Magnetization steps of spins 1 on a pair of 4-rings joined through a linking site

All 9 sites have spin s = 1. H = Σ J Sᵢ·Sⱼ over 10 bonds:
J = 2 on 1–2, 1–4, 2–3, 3–4, 5–6, 5–8, 6–7, 7–8
J = 1 on 1–9, 5–9
Bound the lowest energy E(S) of each total spin. With M the total Sᶻ, which M are provably the ground state's in H − hM?

Bounds on E(S) are rounded outwards (lower ones down, upper ones up), and the largest ε is rounded up. Gaps, steps and percentages come from the printed numbers.

The polarized state has E(9) = 8×2 + 2×1 = 18. A magnon Σ uᵢS⁻ᵢ lowers this by ε if εuᵢ = Σⱼ J sⱼ(uᵢ − uⱼ). Here Σⱼ J sⱼ is 5 on {1,5}, 4 on {2,3,4,6,7,8} and 2 on {9}, which leads to ε(ε − 4)²(ε³ − 13ε² + 40ε − 8)(ε³ − 15ε² + 64ε − 72) = 0. The largest ε is the top root of ε³ − 15ε² + 64ε − 72, just under 8.4041. With each spin split into 2s spins 1/2, magnons are bosons whose hard cores and SᶻSᶻ repulsion (J > 0) only raise the energy, so E(9 − k) ≥ 18 − 8.4041k, and ε is the saturation field.

For S = 2, split H − M into solvable pieces, whose minima add up to a lower bound. S(A) sums the spins on the sites A, and a ⊗ b → c gives the sizes of two spins and of their sum. M′ is a piece's own M:
  S₁·S(2,4,9) is least at 1 ⊗ 3 → 2: −4; likewise S₅·S(6,8,9)
  S₃·S(2,4) is least at 1 ⊗ 2 → 1: −3; likewise S₇·S(6,8)
  S(1,3)·S(2,4) − M′ is least at 2 ⊗ 2 → 0: −6 − 1×0 = −6; likewise S(5,7)·S(6,8)
Bonds in several pieces get their full J: 2×1 = 2 on 1–2, 2–3 (and bonds equivalent by symmetry). The pieces' fields total 1 on 1…8; 0 on 9. The field missing on single spins costs at most 1×1 = 1. The sum is −2×4 − 2×3 − 2×6 − 1 = −27, so at M = S, E(S) ≥ −27 + S.

A moment bound minimizes ⟨H⟩ requiring only ⟨O†O⟩ ≥ 0 for spin polynomials O of a given degree (at degree 3, scalars and vectors on connected sites), and that S² acts as S(S+1) in the moments used. From degree 2 it also uses two facts about a sector's lowest state: ⟨[H, Sᵢ·Sⱼ×Sₖ]⟩ = 0, and ⟨[O, [H, O]]⟩ ≥ 0 for O = Σ c Sᵢ·Sⱼ. At S = 2 the sizes are 13 (<0.1 s), 181 (0.1 s) and 394 (0.2 s) moments. Certified bounds on E(S), with the pieces retuned for each S:
S | multiplets | magnons ≥ | pieces ≥ | degree 1 ≥ | degree 2 ≥ | degree 3 ≥ | trial ≤
8 | 8 | 9.595 | 9.250 | −5.460 | 9.119 | 9.583 | 9.596
7 | 36 | 1.191 | 0.500 | −12.654 | 1.239 | 1.300 | 1.305
6 | 111 | −7.213 | −6.500 | −18.875 | −5.640 | −5.401 | −5.151
5 | 258 | −15.617 | −13.000 | −24.135 | −11.521 | −11.419 | −11.395
4 | 468 | −24.021 | −18.000 | −28.452 | −16.406 | −16.292 | −15.920
3 | 672 | −32.425 | −22.667 | −31.849 | −20.300 | −20.184 | −20.135
2 | 750 | −40.829 | −25.000 | −34.354 | −23.206 | −23.036 | −22.788
1 | 603 | −49.233 | −26.000 | −36.001 | −25.076 | −25.041 | −25.036
0 | 232 | −57.637 | −26.000 | −33.414 | −23.723 | −23.559 | −23.479

Relative to the spectrum's width, about 18 + 25.036 = 43.036, the worst gaps to the trial energies are 79% for magnons (at S = 0), 5.9% for pieces (at S = 3), 35% for degree 1 (at S = 8), 1.1% for degree 2 (at S = 6) and 0.86% for degree 3 (at S = 4).

M = S is lowest wherever its trial energy − hS is below the lower bound − hS′ of every other spin S′. That proves these steps below saturation:
  M = 1 between h = 0 and −23.036 + 25.036 = 2
  M = 2 between h = −22.788 + 25.041 = 2.253 and −20.184 + 22.788 = 2.604
  M = 3 between h = −20.135 + 23.036 = 2.901 and −16.292 + 20.135 = 3.843
  M = 4 between h = −15.92 + 20.184 = 4.264 and −11.419 + 15.92 = 4.501
  M = 5 between h = −11.395 + 16.292 = 4.897 and −5.401 + 11.395 = 5.994
  M = 6 between h = −5.151 + 11.419 = 6.268 and 1.3 + 5.151 = 6.451
  M = 7 between h = 1.305 + 5.401 = 6.706 and 9.595 − 1.305 = 8.29
  M = 8 between h = 9.596 − 1.3 = 8.296 and 18 − 9.596 = 8.404
The widest of these, at 1/9 of the full M, spans 24% of the saturation field. With the upper and lower bounds swapped, the same test shows that S = 0 is never lowest at any h ≥ 0. The graph is bipartite, so Lieb–Mattis gives S = 1 at h = 0 without any numerics.